Casimir bounds for a Heisenberg magnet in a field on a hexagon

Site i has spin sᵢ and spin vector Sᵢ (ħ = 1). Enclose the lowest eigenvalue E₀ of
  (a) H = 2S₁·S₂ + 2S₁·S₆ + S₂·S₃ + 2S₃·S₄ + 2S₄·S₅ + S₅·S₆ − 3Σᵢ Sᵢᶻ, with all spins 1
  (b) H = 3S₁·S₂ + 3S₁·S₆ − S₂·S₃ − S₃·S₄ + 2S₄·S₅ + 2S₅·S₆ − 7Σᵢ Sᵢᶻ, with all spins 2

(a) Giving each term its own lowest eigenvalue, E₀ ≥ −38. Larger blocks can do better, and the addition of angular momenta solves some of them.

If the spins of two groups of sites add up to p ≥ q, the scalar product of their spin vectors is at least −q(p + 1). Two groups of sites whose spins add up to p and q have, at total spin S, a scalar product of at least [S(S+1) − p(p+1) − q(q+1)]/2. When a block's field μ equals one of its allowed values of S, S(S+1)/2 − μS is least there. Allowing single bonds to take shares of the field, write H as the sum of the left sides in
  S₁·S₂ ≥ −1·2 = −2
  S₁·S₂ − (S₁ + S₂)ᶻ ≥ (2 − 2·2)/2 − 1 = −2
  2[S₁·S₆ − (S₁ + S₆)ᶻ] ≥ 2[(2 − 2·2)/2 − 1] = −4
  S₂·S₃ − 2(S₂ + S₃)ᶻ ≥ (6 − 2·2)/2 − 4 = −3
  S₃·S₄ ≥ −2
  S₃·S₄ − (S₃ + S₄)ᶻ ≥ −2
  2[S₄·S₅ − (S₄ + S₅)ᶻ] ≥ −4
  S₅·S₆ − (S₅ + S₆)ᶻ ≥ −2
The shared terms add up: 1 + 1 = 2 for S₁·S₂, S₃·S₄; −1 − 2 = −3 for S₁ᶻ, S₄ᶻ; −1 − 1·2 = −3 for S₂ᶻ; −2 − 1 = −3 for S₆ᶻ, S₅ᶻ; −1·2 − 1 = −3 for S₃ᶻ. So E₀ ≥ −21.

Allowing stars (a site with some of its neighbours), write H as the sum of the left sides in
  S₁·S₂ − (S₁ + S₂)ᶻ ≥ −2
  S₁·S₆ − (S₁ + S₆)ᶻ ≥ −2
  S₂·S₃ − (S₂ + S₃)ᶻ ≥ −2
  S₃·S₄ − (S₃ + S₄)ᶻ ≥ −2
  S₄·S₅ − (S₄ + S₅)ᶻ ≥ −2
  S₅·S₆ − (S₅ + S₆)ᶻ ≥ −2
  (1/2)S₁·(S₂ + S₆) ≥ −(1/2)·1·3 = −3/2
  (1/2)[S₁·(S₂ + S₆) − 2(S₁ + S₂ + S₆)ᶻ] ≥ (1/2)[(6 − 2 − 6)/2 − 4] = −5/2
  (1/2)S₄·(S₃ + S₅) ≥ −3/2
  (1/2)[S₄·(S₃ + S₅) − 2(S₃ + S₄ + S₅)ᶻ] ≥ −5/2
Here 1 + 1/2 + 1/2 = 2 for S₁·S₂, S₁·S₆, S₃·S₄, S₄·S₅; −1 − 1 − (1/2)·2 = −3 for S₁ᶻ, S₂ᶻ, S₆ᶻ, S₃ᶻ, S₄ᶻ, S₅ᶻ. So E₀ ≥ −20.

For an upper bound, take the state with
  S₂ + S₆ (spin 2) and S₁ coupled to spin 1 up, with scalar product −3 and ⟨S₁ᶻ⟩ = −1/2, ⟨S₂ᶻ⟩ = ⟨S₆ᶻ⟩ = 3/4
  S₄ and S₃ + S₅ (spin 2) coupled to spin 1 up, with scalar product −3 and ⟨S₃ᶻ⟩ = ⟨S₅ᶻ⟩ = 3/4, ⟨S₄ᶻ⟩ = −1/2
In a group of sites at its largest spin p, Sᵢ acts as sᵢ/p times the group's spin, and an inner bond gives sᵢsⱼ. The moments follow from a rule: if spins p and q are coupled to total spin S with Sᶻ = S, the first has the mean z component [S(S+1) + p(p+1) − q(q+1)]/(2S + 2). A bond between separate factors of the state gives ⟨Sᵢᶻ⟩⟨Sⱼᶻ⟩. This gives ⟨H⟩ = 2·(−3/2) + 2·(−3/2) + (3/4)·(3/4) + 2·(−3/2) + 2·(−3/2) + (3/4)·(3/4) − 3·2 = −135/8 = −16.875.

Hence −20 ≤ E₀ ≤ −16.875, a gap of 19% of the trial energy's depth below the spectrum's mean (at 0). Numerically (uncertified) E₀ ≈ −17.5192, so the lower bound has 79% of the slack.

(b) Term by term, E₀ ≥ −152.

Allowing single bonds to take shares of the field, write H as the sum of the left sides in
  2(−S₂·S₃) ≥ −8
  (7/4)(−S₃·S₄) ≥ −7
  3[S₁·S₂ − (S₁ + S₂)ᶻ] ≥ 3[(2 − 2·6)/2 − 1] = −18
  2[S₁·S₆ − (S₁ + S₆)ᶻ] ≥ 2[(2 − 2·6)/2 − 1] = −12
  S₁·S₆ − 2(S₁ + S₆)ᶻ ≥ (6 − 2·6)/2 − 4 = −7
  S₂·S₃ − 4(S₂ + S₃)ᶻ ≥ (20 − 2·6)/2 − 16 = −12
  (3/4)[S₃·S₄ − 4(S₃ + S₄)ᶻ] ≥ (3/4)[(20 − 2·6)/2 − 16] = −9
  2[S₄·S₅ − 2(S₄ + S₅)ᶻ] ≥ 2[(6 − 2·6)/2 − 4] = −14
  S₅·S₆ − (S₅ + S₆)ᶻ ≥ (2 − 2·6)/2 − 1 = −6
  S₅·S₆ − 2(S₅ + S₆)ᶻ ≥ −7
Here −2 + 1 = −1 for S₂·S₃; −7/4 + 3/4 = −1 for S₃·S₄; −3 − 2 − 1·2 = −7 for S₁ᶻ; −3 − 1·4 = −7 for S₂ᶻ; 2 + 1 = 3 for S₁·S₆; −2 − 1·2 − 1 − 1·2 = −7 for S₆ᶻ; −1·4 − (3/4)·4 = −7 for S₃ᶻ; −(3/4)·4 − 2·2 = −7 for S₄ᶻ; −2·2 − 1 − 1·2 = −7 for S₅ᶻ; 1 + 1 = 2 for S₅·S₆. So E₀ ≥ −100.

Allowing stars, write H as the sum of the left sides in
  −S₂·S₃ ≥ −4
  (9/8)(−S₃·S₄) ≥ −9/2
  (13/2)(−S₃ᶻ) ≥ −13
  (5/4)[S₁·S₂ − 2(S₁ + S₂)ᶻ] ≥ (5/4)[(6 − 2·6)/2 − 4] = −35/4
  (1/8)[S₃·S₄ − 4(S₃ + S₄)ᶻ] ≥ (1/8)[(20 − 2·6)/2 − 16] = −3/2
  (3/2)[S₄·S₅ − 3(S₄ + S₅)ᶻ] ≥ (3/2)[(12 − 2·6)/2 − 9] = −27/2
  (1/4)[S₅·S₆ − 2(S₅ + S₆)ᶻ] ≥ (1/4)[(6 − 2·6)/2 − 4] = −7/4
  (1/4)S₁·(S₂ + S₆) ≥ −(1/4)·2·5 = −5/2
  (3/2)[S₁·(S₂ + S₆) − 3(S₁ + S₂ + S₆)ᶻ] ≥ (3/2)[(12 − 6 − 20)/2 − 9] = −24
  (1/2)[S₅·(S₄ + S₆) − 4(S₄ + S₅ + S₆)ᶻ] ≥ (1/2)[(20 − 6 − 20)/2 − 16] = −19/2
  (5/4)S₆·(S₁ + S₅) ≥ −(5/4)·2·5 = −25/2
Here −9/8 + 1/8 = −1 for S₃·S₄; −13/2 − (1/8)·4 = −7 for S₃ᶻ; 5/4 + 1/4 + 3/2 = 3 for S₁·S₂; −(5/4)·2 − (3/2)·3 = −7 for S₁ᶻ, S₂ᶻ; −(1/8)·4 − (3/2)·3 − (1/2)·4 = −7 for S₄ᶻ; 3/2 + 1/2 = 2 for S₄·S₅; −(3/2)·3 − (1/4)·2 − (1/2)·4 = −7 for S₅ᶻ; 1/4 + 1/2 + 5/4 = 2 for S₅·S₆; −(1/4)·2 − (3/2)·3 − (1/2)·4 = −7 for S₆ᶻ; 1/4 + 3/2 + 5/4 = 3 for S₁·S₆. So E₀ ≥ −191/2 = −95.5.

For an upper bound, take the state with
  S₂ + S₄ + S₆ (spin 6) and S₁ + S₅ (spin 4) coupled to spin 4 up, with scalar product −21 and ⟨S₁ᶻ⟩ = ⟨S₅ᶻ⟩ = −1/10, ⟨S₂ᶻ⟩ = ⟨S₄ᶻ⟩ = ⟨S₆ᶻ⟩ = 7/5
  S₃ᶻ = 2
This gives ⟨H⟩ = 3·(−7/2) + 3·(−7/2) − (7/5)·2 − 2·(7/5) + 2·(−7/2) + 2·(−7/2) − 7·6 = −413/5 = −82.6.

Hence −95.5 ≤ E₀ ≤ −82.6, a gap of 16% of the trial energy's depth below the spectrum's mean (at 0).